CO¹³⁺ at a bond length of 0.1: a lower bound from the local energy, built term by term

An electron moves around two fixed nuclei on the z axis: A, of charge 8, at z = −0.05, and B, of charge 6, at z = 0.05. Its distances are a from A and b from B. E is the ground-state energy. In atomic units, without the constant Coulomb energy between A and B,
  H = −∇²/2 + V, with V = −8/a − 6/b.
A large variational calculation gives E ≈ −79.3378 (computed), and the continuum starts at 0. The task is to prove a lower bound without a basis set.

The configurations are |a − b| ≤ 0.1 ≤ a + b. Let c = (a² + b² − 0.01)/(2ab), the cosine of the angle between the directions to A and B. The lowest state is unique and has no nodes, so it is a function of a and b. With Δ = ∇²,
  |∇a|² = 1, |∇b|² = 1, ∇a·∇b = c, Δa = 2/a, Δb = 2/b.

The local energy of φ = exp(−S) is
  W = Hφ/φ = V + ΔS/2 − |∇S|²/2.
For any state ψ of this form, integration by parts gives ⟨ψ|H − W|ψ⟩ = ∫|∇ψ − ψ∇φ/φ|²/2 ≥ 0, so E ≥ inf W (Barta's inequality). Here S must be finite inside the region. It may have cusps, but no kink across a surface, which would add a delta function to W. W is concave in the coefficients of S, so optimizing them is a convex problem with one constraint for each configuration, and only a few constraints are active. Adding a multiple of f to S changes W at the rate Δf/2 − ∇S·∇f. It can raise the best bound by at most its coefficient times the sum of these rates, weighted by the active constraints' Lagrange multipliers. Limits are for ε → 0⁺. Where W diverges, the constraint is that its leading coefficient is not negative, and the rates are those of that coefficient. The rates use the printed coefficients. Multipliers and optimized values are only computed. The multipliers add up to 1, apart from those where W diverges, and negligible ones are left out. “Proved” means that W ≥ the bound, with its denominators cleared, was verified rigorously for all configurations by Bernstein subdivision. Proved bounds are rounded down, and the gaps and their percentages come from the bounds and E as printed.

Start with S = αa + βb, for which
  W = (α − 8)/a + (β − 6)/b − α²/2 − β²/2 − αβc.
With β = 6 and α = 8, E ≥ −98 is proved, which leaves a gap of 19 to the computed E.
At the optimum, the active constraints are:
  (1) a = 0.2, b = 0.3 (on the axis, on the side of A): W = −α²/2 − αβ − β²/2 + 5α + 10β/3 − 60, multiplier 1
  (2) a = 0.1 + ε, b = ε (at B): εW → β − 6, multiplier 11
  (3) a = ε, b = 0.1 + ε (at A): εW → α − 8, multiplier 9
Constraint (1) lies on a = b − 0.1, where
  W = (β − 6)/b − (α + β)²/2 + 10(α − 8)/(10b − 1).

Each new term comes from a scan of simple ones, with constants sized from the variational wave function. Every candidate in turn is added, with all the coefficients roughly optimized, and one is picked by how much of the gap it closes, with a penalty for a long Δf. The other candidates shown are sampled afterwards, favouring those that gain, but leaving out any that beat it or nearly tie. Pairs of the candidates shown are tried too, though some may be skipped. A pair is kept only if it looks clearly better than those tried that include the term picked and have no tiny coefficient. The search also tries dropping a term that it added earlier, or changing any constant in it. These tries are reported only when they are adopted.

Round 1. About 55 candidates are tried for a term γf, including these:
  f = a/(a + b), Δf = 2/(a(a + b)) − 2(2 + c)/(a + b)² − 2a/(b(a + b)²) + 4a(1 + c)/(a + b)³.
  f = ab/(0.1 + a + b), Δf = −(1 − 300a² + 200ab − 300b² − 2000a³ − 2000b³)/(10ab(1 + 10a + 10b)²).
  f = (a − b)⁶, Δf = 12(a − b)⁵/a − 12(a − b)⁵/b + 60(1 − c)(a − b)⁴.
  f = ln(0.4 + a − b), Δf = 2/(a(0.4 + a − b)) − 2/(b(0.4 + a − b)) + 2(c − 1)/(0.4 + a − b)².
  f = ab/(0.01 + ab), Δf = −(1 − 300a² − 100ab − 300b² + 10000a³b + 10000ab³)/(ab(1 + 100ab)³).
  f = a², Δf = 6. It makes ε²W → −2γ² at a = 1/ε + 0.1, b = 1/ε, so γ = 0.
One more from the sample is left out, because its weighted sum of rates is unreliable.
With all the coefficients optimized again:
  f | rates at (1), (2), (3) | weighted sum | best γ | bound
  a/(a + b) | −3.9, −10, 10 | −24 | no gain (meaning under about 1% of what is left to gain)
  ab/(0.1 + a + b) | −4.8, 0.5, 0.5 | 5.2 | 6.5 | −84.8
  (a − b)⁶ | −0.0001, −0.00006, −0.00006 | −0.0013 | −21000 | −89.5
  ln(0.4 + a − b) | 5.6, −2, 3.3 | 13 | 2.2 | −83.2
  ab/(0.01 + ab) | −15, 10, 10 | 190 | no gain
Keep ln(0.4 + a − b), so that S = αa + βb + γ ln(0.4 + a − b).
With γ = 2.2, β = 10.7 and α = 1.6, E ≥ −83.3 is proved, which leaves a gap of 4.0.
At the optimum, the active constraints are:
  (1) a = 0.081, b = 0.13 (on the side of A): multiplier 0.77
  (2) a = 0.155, b = 0.055 (on the axis, on the side of B): multiplier 0.23
Constraint (2) lies on a = 0.1 + b, where
  W = (β − 2γ − 6)/b − (α + β)²/2 + 10(α + 2γ − 8)/(1 + 10b).

Round 2. About 55 candidates are tried for a term δf, including these:
  f = a/(a + b).
  f = ln(0.1 + a + b), Δf = 1/(ab).
  f = (a − b)⁶.
  f = ln(0.2 + b), Δf = 2/(b(0.2 + b)) − 1/(0.2 + b)².
  f = ln(0.1 + b²), Δf = 6/(0.1 + b²) − 4b²/(0.1 + b²)².
With all the coefficients optimized again:
  f | rates at (1), (2) | weighted sum | best δ | bound
  a/(a + b) | −0.53, −6.4 | −1.9 | no gain
  ln(0.1 + a + b) | −17, −21 | −18 | −0.099 | −81.4
  (a − b)⁶ | 0.000057, −0.00070 | −0.00012 | −3600 | −82.9
  ln(0.2 + b) | −10, 15 | −4.3 | −0.19 | −82.7
  ln(0.1 + b²) | 2.1, 15 | 5.1 | 0.21 | −82.6
Keep ln(0.1 + a + b), so that S = αa + βb + γ ln(0.4 + a − b) + δ ln(0.1 + a + b).
With δ = −0.099, γ = 2.2, β = 10.9 and α = 1.86, E ≥ −81.5 is proved, which leaves a gap of 2.2.
At the optimum, the active constraints are:
  (1) a = 0.067, b = 0.116 (on the side of A): multiplier 0.65
  (2) a = 1/ε, b = 1/ε + 0.1 (far away, on the axis, on the side of A): W → −α²/2 − αβ − β²/2, multiplier 0.18
  (3) a = 0.141, b = 0.041 (on the axis, on the side of B): multiplier 0.17

Round 3. Try other constants in the term ln(0.4 + a − b), written as ln(0.1 + k + a − b):
  k = 0.05: −85.43
  k = 0.1: −83.55
  k = 1: −80.28
Keep k = 1, so that S = αa + βb + γ ln(1.1 + a − b) + δ ln(0.1 + a + b).
With δ = −0.107, γ = 16, β = 19.873 and α = −7.2, E ≥ −80.31 is proved, which leaves a gap of 0.97.
At the optimum, the active constraints are:
  (1) a = 0.068, b = 0.113 (on the side of A): multiplier 0.44
  (2) a = 0.074, b = 0.118 (on the side of A): multiplier 0.23
  (3) a = 1/ε, b = 1/ε + 0.1 (far away, on the axis, on the side of A): W → −α²/2 − αβ − β²/2, multiplier 0.18
  (4) a = 0.141, b = 0.041 (on the axis, on the side of B): multiplier 0.15

Round 4. About 50 candidates are tried for a term ηf, including these:
  f = ln(0.2 + a − b), Δf = 2/(a(0.2 + a − b)) − 2/(b(0.2 + a − b)) + 2(c − 1)/(0.2 + a − b)².
  f = ln(3/1000 + (a − b)²), Δf = 4(a − b)/(a(3/1000 + (a − b)²)) − 4(a − b)/(b(3/1000 + (a − b)²)) + 4(1 − c)/(3/1000 + (a − b)²) + 8(a − b)²(c − 1)/(3/1000 + (a − b)²)².
  f = (a − b)³, Δf = −6a²/b + 30a + 6b²/a − 30b − 12ac + 12bc.
  f = a/(a + b).
With all the coefficients optimized again:
  f | rates at (1), (2), (3), (4) | weighted sum | best η | bound
  ln(0.2 + a − b) | 5.3, 3.8, 0, −58 | −5.5 | −0.13 | −79.65
  ln(3/1000 + (a − b)²) | −35, −23, 0, −270 | −61 | −0.0031 | −80.11
  (a − b)³ | −0.11, −0.10, 0, −0.52 | −0.15 | −6.5 | −79.47
  a/(a + b) | 4.3, 1.8, 0, −26 | −1.6 | no gain
Keep (a − b)³, so that S = αa + βb + γ ln(1.1 + a − b) + δ ln(0.1 + a + b) + η(a − b)³.
With η = −6.5, δ = −0.113, γ = 15.7, β = 19.511 and α = −6.904, E ≥ −79.473 is proved, which leaves a gap of 0.14.
At the optimum, the active constraints are:
  (1) a = 0.061, b = 0.124 (on the side of A): multiplier 0.43
  (2) a = 0.12, b = 0.064 (on the side of B): multiplier 0.39
  (3) a = 1/ε, b = 1/ε + 0.1 (far away, on the axis, on the side of A): W → −α²/2 − αβ − β²/2, multiplier 0.18

Round 5. About 50 candidates are tried for a term ζf, including these:
  f = a²/(0.5 + a), Δf = 6/(0.5 + a) − 6a/(0.5 + a)² + 2a²/(0.5 + a)³.
  f = ln(0.13 + a − b), Δf = 2/(a(0.13 + a − b)) − 2/(b(0.13 + a − b)) + 2(c − 1)/(0.13 + a − b)².
  f = ln(a + b), Δf = 2/(a(a + b)) + 2/(b(a + b)) − 2(1 + c)/(a + b)².
  f = (a − b)⁴, Δf = 8(a − b)³/a − 8(a − b)³/b + 24(1 − c)(a − b)².
  f = b²/(0.5 + b), Δf = 6/(0.5 + b) − 6b/(0.5 + b)² + 2b²/(0.5 + b)³.
With all the coefficients optimized again:
  f | rates at (1), (2), (3) | weighted sum | best ζ | bound
  a²/(0.5 + a) | 2.7, 0.71, −13 | −0.90 | −0.024 | −79.455
  ln(0.13 + a − b) | 13, −54, 0 | −15 | −0.0027 | −79.436
  ln(a + b) | −17, −15, 0 | −13 | −0.0019 | −79.446
  (a − b)⁴ | 0.012, 0.011, 0 | 0.0095 | 10 | −79.376
  b²/(0.5 + b) | 0.79, 2.8, −13 | −0.91 | −0.024 | −79.456
Keep (a − b)⁴, so that S = αa + βb + γ ln(1.1 + a − b) + δ ln(0.1 + a + b) + η(a − b)³ + ζ(a − b)⁴.
With ζ = 10, η = −6.3, δ = −0.1137, γ = 15.795, β = 19.5915 and α = −6.992, E ≥ −79.377 is proved, which leaves a gap of 0.039.

In all, S = −6.992a + 19.5915b + 15.795 ln(1.1 + a − b) − 0.1137 ln(0.1 + a + b) − 6.3(a − b)³ + 10(a − b)⁴
gives E ≥ −79.377. The gap is 0.21% of the first one, and 0.049% of the binding energy. Optimized, all the terms give −79.376, and leaving out one that was added earlier would give:
  without ln(1.1 + a − b): −85.4
  without ln(0.1 + a + b): −81.32
  without (a − b)³: −80.20